The order of the low levels of BeH₂⁴⁺ (isosceles triangle with apex angle 120°, R = 0.8 bohr)

Two electrons move in the continuum around fixed nuclei: H(1) and H(2) are each a distance R from Be, at an angle of 120°, where R = 0.8. In atomic units Ĥ = h₁ + h₂ + 1/r₁₂, with h = −∇²/2 − 1/r_H(1) − 4/r_Be − 1/r_H(2). Energies omit the nuclear repulsion, 2·4/0.8 + 1/1.386 ≈ 10.722. The point group is C2v, with H(1) at (0, 0.69, −0.27), Be at (0, 0, 0.13) and H(2) at (0, −0.69, −0.27). Levels are numbered 1¹A₁, 2¹A₁, … in each sector. How much of their order can be proved?

Bounds are rounded outwards (lower ones down, upper ones up). Gaps come from the printed numbers.

The states of h below −0.9 are counted by the eigenvalues above 1 of its Birman–Schwinger kernel. Expanding that in 1950 Sturmians, with a bound on the rest, shows that eigenvalue number 31 is at most 0.909, so there are only 30: 13×a₁ + 7×b₂ + 7×b₁ + 3×a₂. Gaussian orbitals |i⟩ approximate those, and 3×b₁ + 6×a₁ + 3×b₂ + a₂ more allow for correlation. Bounds on their residuals prove h ≥ Σ eᵢ|i⟩⟨i| − 0.9(1 − P), where P projects on all 43. These are the main ones used below, with their radius about the centre of charge, their mean inverse distance from each kind of centre (which shows where they sit) and their e:

orbital | √⟨r²⟩ | ⟨1/r_H(1)⟩ | ⟨1/r_Be⟩ | e
1a₁ | 0.444 | 1.27 | 4.00 | −10.512
1b₂ | 1.01 | 1.38 | 1.25 | −4.384
2a₁ | 1.06 | 1.21 | 1.34 | −4.152
1b₁ | 1.11 | 0.91 | 1.20 | −3.703
3a₁ | 1.4 | 0.77 | 1.18 | −3.421
4a₁ | 1.8 | 0.76 | 0.68 | −2.115
2b₂ | 1.8 | 0.71 | 0.69 | −2.060
1a₂ | 1.9 | 0.65 | 0.64 | −1.981
3b₂ | 2.4 | 0.59 | 0.59 | −1.920

Without repulsion a configuration has its bare energy, the sum of its e. A state with an electron outside P is only known to lie above −10.512 − 0.9 = −11.412, a ceiling on every bound from these orbitals. Bazley's projection restores part of the repulsion: by Cauchy–Schwarz, 1/r₁₂ is at least the operator that is (Q r₁₂ Q)⁻¹ on a set Q of configurations and 0 elsewhere, so that replacement lowers every level. Here Q holds all 1849 products, and the true Ĥ in the same space gives upper bounds (38 s). Each gap is relative to the level's distance below the one-electron ion at −10.510.

level | leading configuration (uncertified) | its bare energy | lower | upper | gap
1¹A₁ | (1a₁)² 98% | −10.512 − 10.512 = −21.024 | −18.818 | −18.656 | 2.0%
1³B₂ | 1a₁ 1b₂ 98% | −10.512 − 4.384 = −14.896 | −13.857 | −13.840 | 0.51%
1¹B₂ | 1a₁ 1b₂ 97% | −10.512 − 4.384 = −14.896 | −13.709 | −13.659 | 1.6%
1³A₁ | 1a₁ 2a₁ 97% | −10.512 − 4.152 = −14.664 | −13.685 | −13.668 | 0.54%
2¹A₁ | 1a₁ 2a₁ 95% | −10.512 − 4.152 = −14.664 | −13.500 | −13.439 | 2.1%
1³B₁ | 1a₁ 1b₁ 97% | −10.512 − 3.703 = −14.215 | −13.232 | −13.217 | 0.55%
1¹B₁ | 1a₁ 1b₁ 95% | −10.512 − 3.703 = −14.215 | −13.121 | −13.085 | 1.4%
2³A₁ | 1a₁ 3a₁ 96% | −10.512 − 3.421 = −13.933 | −13.060 | −13.049 | 0.43%
3¹A₁ | 1a₁ 3a₁ 94% | −10.512 − 3.421 = −13.933 | −12.940 | −12.905 | 1.5%
3³A₁ | 1a₁ 4a₁ 91% | −10.512 − 2.115 = −12.627 | −12.015 | −11.997 | 1.2%
4¹A₁ | 1a₁ 4a₁ 94% | −10.512 − 2.115 = −12.627 | −12.005 | −11.983 | 1.5%
2³B₂ | 1a₁ 2b₂ 92% | −10.512 − 2.060 = −12.572 | −11.957 | −11.938 | 1.3%
2¹B₂ | 1a₁ 2b₂ 90% | −10.512 − 2.060 = −12.572 | −11.954 | −11.934 | 1.4%
3³B₂ | 1a₁ 3b₂ 91% | −10.512 − 1.920 = −12.432 | −11.920 | −11.903 | 1.2%
1³A₂ | 1a₁ 1a₂ 95% | −10.512 − 1.981 = −12.493 | −11.911 | −11.894 | 1.2%
1¹A₂ | 1a₁ 1a₂ 94% | −10.512 − 1.981 = −12.493 | −11.909 | −11.890 | 1.4%

The same calculation puts every other level at −11.888 or above, so exactly 8·1 + 8·3 = 32 states lie lower, counting each level's spin and spatial degeneracy. The proved order is 1¹A₁ < 1³B₂ < {1¹B₂, 1³A₁} < 2¹A₁ < 1³B₁ < 1¹B₁ < 2³A₁ < 3¹A₁ < {3³A₁, 4¹A₁} < {2³B₂, 2¹B₂} < {3³B₂, 1³A₂, 1¹A₂}, with overlapping enclosures in braces.

Separate Temple–Lehmann bounds with correlated Gaussians narrow 1¹A₁ to [−18.6648295, −18.6648033], 1³B₂ to [−13.8425993, −13.8425426] and 1³A₁ to [−13.672099, −13.671551].

Where one configuration makes up at least half of both a triplet and a singlet of the same symmetry, the best of these enclosures test Hund's rule. The means are those of the pure configuration in each spin:

configuration | levels | ⟨r₁₂⟩ | ⟨1/r₁₂⟩ | singlet − triplet | lower level
1a₁ 1b₂ | 1³B₂, 1¹B₂ | 1.08, 0.971 | 1.09, 1.33 | [0.1335426, 0.1835993] | triplet
1a₁ 2a₁ | 1³A₁, 2¹A₁ | 1.14, 1.05 | 1.04, 1.32 | [0.171551, 0.233099] | triplet
1a₁ 1b₁ | 1³B₁, 1¹B₁ | 1.14, 1.05 | 1.05, 1.25 | [0.096, 0.147] | triplet
1a₁ 3a₁ | 2³A₁, 3¹A₁ | 1.29, 1.24 | 0.920, 1.13 | [0.109, 0.155] | triplet
1a₁ 4a₁ | 3³A₁, 4¹A₁ | 1.76, 1.76 | 0.672, 0.688 | [−0.008, 0.032] | undecided
1a₁ 2b₂ | 2³B₂, 2¹B₂ | 1.74, 1.74 | 0.677, 0.694 | [−0.016, 0.023] | undecided
1a₁ 1a₂ | 1³A₂, 1¹A₂ | 1.84, 1.83 | 0.638, 0.647 | [−0.015, 0.021] | undecided